Vibrational levels v = 0 to 4 of ⁴⁴Ca³¹P

The ²Π state of ⁴⁴Ca³¹P, not rotating and with electron spin ignored, is modelled in cm⁻¹ on the whole line by

H = −1.568 d²/dx² + V, V = 19450y² + 400y³ − 200y⁴ − 400y⁵, y = 1 − e⁻ˣ < 1.

Here x = 1.3(r − 2.523) for a bond length r in Å, and the reduced mass 18.17 u gives the kinetic coefficient K = 1.568. V was fitted to B3LYP/def2-TZVPP energies from 2.26 to 2.93 Å (rms error 2 cm⁻¹ about its unrounded minimum) and made to keep a single well outside that range; the rounded numbers define H.

Enclose the eigenvalues E₀ < … < E₄. Could a single Morse curve have these 5 levels? All claims are about this model, not about experiment.

Bounds, including derived ones and any figure marked "at least", are rounded outwards (lower ones down, upper ones up). Unless stated otherwise, widths and differences come from the printed numbers.

A lower bound on E₄ from a trial function needs one on E₅ first. The Morse curve M = 19200y² lies under V, since V − M ≈ 250y² + 400y³ − 200y⁴ − 400y⁵ is never negative for y ≤ 1 (Sturm's theorem). Its levels, 347.0193(v + ½) − 1.568(v + ½)², are lower bounds by the min–max principle: E₀ ≥ 173.1, E₁ ≥ 517.0, E₂ ≥ 857.7, E₃ ≥ 1195.3, E₄ ≥ 1529.8 and E₅ ≥ 1861.1.

As trial functions take φ_v = exp(−(110.89 − v)x − 111.34e⁻ˣ) L_v^(221.78 − 2v)(222.68e⁻ˣ), with L a Laguerre polynomial. They are the eigenfunctions of a Morse curve close to 19438(y + 0.000449)², and their mean energies ε and variances σ² are rational. Kato's inequalities, ε − σ²/(β − ε) ≤ E_v ≤ ε + σ²/(ε − α) for E_(v−1) ≤ α < ε < β ≤ E_(v+1), pass each level's best bound so far to its neighbour. Going down, the first step is 1540.36562 − 3.7038/(1861.1 − 1540.36562) for E₄. Going up from E₀ ≤ 174.2414, the first step is 520.41847 + 1.396/346.17707 for E₁.

v | ε | σ² | lower | upper
0 | 174.24134 | 0.7444 | 174.2391 | 174.2414
1 | 520.41847 | 1.396 | 520.4143 | 520.4225
2 | 863.50124 | 1.225 | 863.4976 | 863.5049
3 | 1203.48510 | 1.625 | 1203.4802 | 1203.4899
4 | 1540.36562 | 3.7038 | 1540.3540 | 1540.3767

Lehmann's method uses all functions at once: if (H − λ)(H − 1861.1) is negative on a j-dimensional space, at least j levels lie between λ and 1861.1, and as at most 5 lie below that, E_(5−j) > λ. Take exp(−(106.89 + k)x − 111.34e⁻ˣ) for k = 0, …, N − 1, which span φ₀ to φ₄ at N = 5. With Ritz values from above, the widths, in parts per million of the fundamental (346.2 cm⁻¹), are as follows. The first row is the table above, and the others are taken before rounding. Only the first row's time includes optimizing the exponents.

functions | E₀ | E₁ | E₂ | E₃ | E₄ | time
one each | 6.6 | 24 | 21 | 28 | 66 | 600 ms
N = 5 | 0.0024 | 0.16 | 1.9 | 5.9 | 30 | 9 ms
N = 9 | <0.001 | <0.001 | <0.001 | <0.001 | 0.011 | 10 ms
N = 13 | <0.001 | <0.001 | <0.001 | <0.001 | <0.001 | 10 ms

Combining the same 5 functions divides the width by 2800 for E₀, and by 2.2 for E₄. For v = 1 and 2, ε is provably below E_v (by up to 0.00040), so the mean alone would have been a false upper bound. The best of these enclosures for ⁴⁴Ca³¹P, rounded outwards, are:

v | E_v | E_v − 2E_(v−1) + E_(v−2)
0 | [174.23936, 174.23937] | –
1 | [520.41879, 520.41880] | –
2 | [863.50164, 863.50165] | [−3.09660, −3.09656]
3 | [1203.48375, 1203.48376] | [−3.10076, −3.10072]
4 | [1540.36099, 1540.36100] | [−3.10489, −3.10485]

A Morse spectrum has equal second differences, so these levels are not one. Extrapolating it from the lowest three gives 6E₂ − 8E₁ + 3E₀ for v = 4. That lies in [1540.37752, 1540.37769], and is too high by at least 0.016 cm⁻¹.

Gaps and ratios use the printed bounds unless stated. Intermediate decimals and uncertified values are each rounded from full precision.